Delsarte–Yudin and Cohn–Woo three-point bounds for 62 particles on the sphere S⁷ with the Gaussian core exp(−1.5r²)

N = 62 classical particles lie on the unit sphere in ℝ⁸, and r is the chord between two. The energy E sums exp(−1.5r²) over all 1891 pairs, and E₀ is its minimum.

Bounds are rounded outwards (lower ones down, upper ones up). The percentages that pairs and triples leave or close come from the printed bounds, and shares of the slack are rounded so that they add up.

With t = x·y = 1 − r²/2, a pair has f(t) = exp(3t − 3). The zonal polynomials of S⁷ are P₁ = t, P₂ = (8t² − 1)/7, P₃ = (10t³ − 3t)/7, P₄ = (40t⁴ − 20t² + 1)/21, P₅ = (56t⁵ − 40t³ + 5t)/21, … By the addition theorem, each structure factor S_k = 1 + (1/31) Σ_pairs P_k(t) is a sum of squares. For h = Σ c_k P_k,
E = 1922 c₀ − 31 h(1) + Σ_pairs (f − h) + 31 Σ_(k≥1) c_k S_k,
so E₀ ≥ 1922 c₀ − 31 h(1) if h ≤ f and c₁, c₂, … ≥ 0.

Where should h touch f? The uniform moments are ⟨t^j⟩ = 0, 1/8, 0, 3/80, 0, … If S₁ to S_m vanished, a particle's 61 partners would have Σ t^j = 62⟨t^j⟩ − 1 = −1, 27/4, −1, 53/40, −1, … up to j = m. Rule m, the Gauss or Radau quadrature for these sums, puts w partners at each root t of a polynomial. As f's derivatives are nonnegative, its Hermite interpolant there is an h ≤ f. Each has c_k ≥ 0, and proves E₀ ≥ 31 Σ w f. The last column is the rule's own 1 + Σ w P_(m+1)(t), which no real configuration can make negative. All entries are calculated from the unrounded t and w.
m | polynomial | t (w) | f(t) | lower bound | S_(m+1)
1 | 61t + 1 | −0.016 (61) | 0.04740 | 89.6 | −7.7
2 | (t + 1)(240t − 23) | −1 (6.25), 0.096 (54.75) | 0.002479, 0.06637 | 113.1 | −7.4
3 | 212t² + 28t − 23 | −0.402 (25.99), 0.270 (35.01) | 0.01491, 0.1119 | 133.42 | −0.88
4 | (t + 1)(230t² + 10t − 23) | −1 (0.71), −0.339 (28.54), 0.295 (31.75) | 0.002479, 0.01802, 0.1207 | 134.827 | 0.63
At m = 5, 90t³ + 140t² + t − 14 has a root outside (−1, 1). Rule 4 has S₆ = 3.1, S₇ = 0.048, S₈ = 0.95, S₉ = 0.41, S₁₀ = 2.0, and nothing negative up to k = 18, so by duality those degrees add nothing.

For an explicit h of degree 4, round the nodes to −1, −0.3, −0.3, 0.3, 0.3 (doubled where h is tangent). Calculated unrounded and shown to 6 decimals, f's divided differences are
order 0: 0.002479, 0.020242, 0.020242, 0.122456, 0.122456
order 1: 0.025376, 0.060726, 0.170358, 0.367369
order 2: 0.0505, 0.18272, 0.328353
order 3: 0.101708, 0.242722
order 4: 0.108473
h = 0.002479 + 0.025376(t + 1) + 0.0505(t + 1)(t + 0.3) + 0.101708(t + 1)(t + 0.3)² + 0.108473(t + 1)(t + 0.3)²(t − 0.3)
= 0.04923 + 0.148513t + 0.236011t² + 0.242722t³ + 0.108473t⁴
= 0.082799 + 0.221329 P₁ + 0.253967 P₂ + 0.169905 P₃ + 0.056948 P₄.
Here f − h = (t + 1)(t + 0.3)²(t − 0.3)² f⁽⁵⁾(ξ)/120 ≥ 0, h(1) = 0.784948 and E₀ ≥ 134.80.

Could real particles follow rule 4? Call its shells A, B, C. The polynomials ℓ_a = Σ ℓ_ak P_k that are 1 on shell a and 0 on the others are 0.0292 + 0.0508 P₁ + 1.0216 P₂, 0.4061 − 1.6811 P₁ − 2.0872 P₂, 0.5647 + 1.6304 P₁ + 1.0656 P₂. Sums of their products would be uniform averages, so a pair in shell c, at t, would carry 62 Σ ℓ_ak ℓ_bk P_k(t)/n_k − ℓ_a(1)δ_bc − ℓ_b(1)δ_ac triangles with the other sides a and b, where n_k = 1, 8, 35 counts harmonics. The table uses the unrounded t and ℓ, and takes each triangle on one of its sides.
ab on c | Gram determinant | count
AA on A | −4 | −0.322
AB on A | −1.792 | 0.981
AC on A | −0.497 | −0.952
BB on A | −0.459 | −3.962
BC on A | −0.002 | 31.52
CC on A | −0.349 | 1.185
BB on B | 0.578 | 9.439
BC on B | 0.751 | 18.199
CC on B | 0.652 | 12.772
CC on C | 0.79 | 19.247
The count is negative for AA on A, AC on A and BB on A. The count is positive, although a negative determinant forbids the triangle, for AB on A, BC on A and CC on A.

For three distinct particles x, y, z let u = x·y, v = x·z, p = y·z − uv and q = (1 − u²)(1 − v²). The zonal polynomials of the azimuths about x become Q₀ = 1, Q₁ = p, Q₂ = (7p² − q)/6, Q₃ = (3p³ − pq)/2, Q₄ = (33p⁴ − 18p²q + q²)/16, Q₅ = (143p⁵ − 110p³q + 15pq²)/48, … Averaged over triples, M_k[i, j] = 60⟨u^i v^j Q_k⟩ + ⟨u^(i+j) (1 − u²)^k⟩ is positive semidefinite, by the same addition theorem, and the Gram determinant requires q ≥ p². A semidefinite program adds this up to total degree D, and interval arithmetic verifies its bound.
D | moments | nearest shells t (w) with w > 0.06, uncertified | lower bound | seconds
8 | 40 | −1 (0.7), −0.34 (28.5), 0.3 (31.7) | 134.875 | 0.5
10 | 66 | −1 (0.4), −0.86 (0.6), −0.34 (27.4), −0.11 (1.5), 0.3 (31.1) | 134.953 | 0.6
12 | 101 | …, −0.72 (0.5), −0.56 (1.9), −0.31 (26.7), 0.18 (2.5), 0.31 (28.8) | 134.997 | 1.3
14 | 146 | −1 (0.6), −0.59 (2), −0.32 (26.8), 0.16 (3.6), 0.31 (28) | 135.029 | 4.1
16 | 203 | −1 (0.6), −0.58 (2.4), −0.31 (26.6), 0.21 (5.2), 0.31 (26.2) | 135.033 | 13
At D = 14 and 16 the partners aren't all resolved into sharp shells. Each t is a group's mean, and the rms spread about the means is 0.03 and 0.02.

The best of 1000 numerical descents has, numerically, 16 kinds of site, with t from −1 to 0.492. Its verified energy gives 135.033 ≤ E₀ ≤ 135.394. Random positions average 160.64, so the correlation energy (the amount that the upper bound saves) is 25.25. Pairs alone leave 2.2% of the correlation energy. Triples close 8.5% of that at D = 8, 22.2% at D = 10, 30.0% at D = 12, 35.6% at D = 14 and 36.3% at D = 16, leaving 1.4%.

At D = 10 the gain over pairs (uncertified) falls to 86% without M₀, 15% without M₁, 34% without M₂ and 29% without M₃. It stays above 95% without any one of q ≥ p², M₄ and M₅. At D = 16, S₁ to S₆ are 0, 0.00078, 0, 0.041, 0.76, 2.7 in the relaxed optimum (where 0 means under 10⁻⁴) and 2.3×10⁻⁹, 0.0014, 0.0022, 0.11, 0.94, 2.3 in the trial. On the trial, the certificate's slack comes from M₃ (38%), penalized triangles (30%), M₂ (18%), M₄ (11%) and smaller terms (3%).